Making a bootstrap see the offset charge of a loop of three Josephson junctions

Superconducting islands 1 and 2 and the ground, 0, are joined by the junctions 1–0 (area 0.5), 1–2 (flux phase π) and 2–0 (area 0.5). A junction of the default area, 1, has capacitance C and Josephson energy 0.5, in units of e²/2C. A further capacitance 2C joins 1–2. H = 4(n − g)ᵀc⁻¹(n − g) + V, where c is the capacitance matrix in units of C, nⱼ = −i ∂/∂φⱼ counts Cooper pairs, with no cut-off, the offset charges are g = (0.2, 0.5), and
  V = −0.25 cos φ₁ − 0.25 cos φ₂ + 0.5 cos(φ₁ − φ₂).
Bound the ground energy E₀.

Bounds, including those on the charging energy, ε and the shift, are rounded outwards (lower ones down, upper ones up). Gaps and percentages come from the printed numbers.

Here c = [3.5, −3; −3, 3.5], so the charging energy at g = 0 is (56n₁² + 96n₁n₂ + 56n₂²)/13. With the offsets it is (1400n₁² + 2400n₁n₂ + 1400n₂² − 1760n₁ − 1880n₂ + 646)/325. With uⱼ = exp(iφⱼ), n − g has the same commutators as n, so squares alone can't prove more than the ground energy at g = 0. But charges are integers, which makes each of these products P nonnegative:
  n₁(n₁ − 1), n₂(n₂ − 1), (n₁ + n₂)(n₁ + n₂ − 1), (n₁ − n₂)(n₁ − n₂ + 1)

Subtracting
  0.6n₂(n₂ − 1) + 2.1(n₁ + n₂)(n₁ + n₂ − 1)
leaves the charging energy (1435n₁² + 2070n₁n₂ + 1045n₂² − 2155n₁ − 2005n₂ + 1292)/650, which is at least 0.4812 for all real n. Its offset can only raise the energy, so E₀ ≥ 0.4812 + min ε, where ε is the local energy of any exp F under (287n₁² + 414n₁n₂ + 209n₂²)/130 + V. Take
  F = 0.09 cos φ₁ + 0.12 cos φ₂ − 0.47 cos(φ₁ − φ₂)
  ∂₁F = −0.09 sin φ₁ + 0.47 sin(φ₁ − φ₂)
  ∂₂F = −0.12 sin φ₂ − 0.47 sin(φ₁ − φ₂)
  ε = (−234481 − 131144 cos φ₁ − 80720 cos φ₂ + 23247 cos 2φ₁ + 44712 cos(φ₁ + φ₂) + 484488 cos(φ₁ − φ₂) + 30096 cos 2φ₂ − 67680 cos(2φ₁ − φ₂) − 2256 cos(φ₁ − 2φ₂) + 181138 cos(2φ₁ − 2φ₂))/2600000
A sum of squares proves ε ≥ −0.25, so E₀ ≥ 0.2312. On the charge states (−1, 1), (−1, 2), (0, 0), (0, 1), (1, 0),
  H = [926/325, −0.125, 0.25, −0.125, 0; −0.125, 846/325, 0, 0.25, 0; 0.25, 0, 646/325, −0.125, −0.125; −0.125, 0.25, −0.125, 166/325, 0.25; 0, 0, −0.125, 0.25, 0.88],
and the vector (0.04, −0.11, 0.03, 1, −0.47) gives E₀ ≤ 0.3568.

Level L imposes ⟨O†O⟩ ≥ 0 on products of up to L of V's exponentials, or up to L − 1 and one charge, and ⟨O†PO⟩ ≥ 0 on products of up to L − 1. The duals are checked exactly. The gap is the distance to the best upper bound, relative to the shift E₀(g) − E₀(0) ≈ 0.454.

L | free moments | lower bound without P | with P | gap | seconds
1 | 20 | −0.162 | 0.250 | 0.22 | 0.04
2 | 98 | −0.1059 | 0.3475 | 0.0052 | 0.5
3 | 248 | −0.103903 | 0.349857 | 5.5×10⁻⁵ | 11

A trial state with all |nⱼ| ≤ 15 gives E₀ ≤ 0.349882. At g = 0, the last bound without P and a similar trial state put E₀(0) in [−0.103903, −0.103849], so the shift lies in [0.453706, 0.453785]. At level 2 the heaviest term with P is about 2.1 O†PO, with P = (n₁ + n₂)(n₁ + n₂ − 1) and O ≈ 1 − 0.1u₁⁻¹u₂, rounded to tenths and without any smaller terms.

kept at level 2 (selected cases) | lower bound | part of the full gain
no P | −0.1059 | 0%
only ⟨P⟩ ≥ 0 | 0.3034 | 90.3%
only single islands' P | 0.0237 | 28.6%
only P = n₁(n₁ − 1) | −0.0735 | 7.1%
only P = n₂(n₂ − 1) | 0.0237 | 28.6%
only P = (n₁ + n₂)(n₁ + n₂ − 1) | 0.2510 | 78.7%
everything | 0.3475 | 100%

The last optimum without P has ⟨n⟩ = g, and its least ⟨P⟩ is ⟨(n₁ + n₂)(n₁ + n₂ − 1)⟩ = −0.21, which no integer charge allows.

As the first offset varies:

g₁ | E₀, from level 2 and a trial state
0 | [0.8867, 0.8933]
0.1 | [0.6014, 0.6046]
0.3 | [0.1690, 0.1705]
0.4 | [0.06377, 0.06462]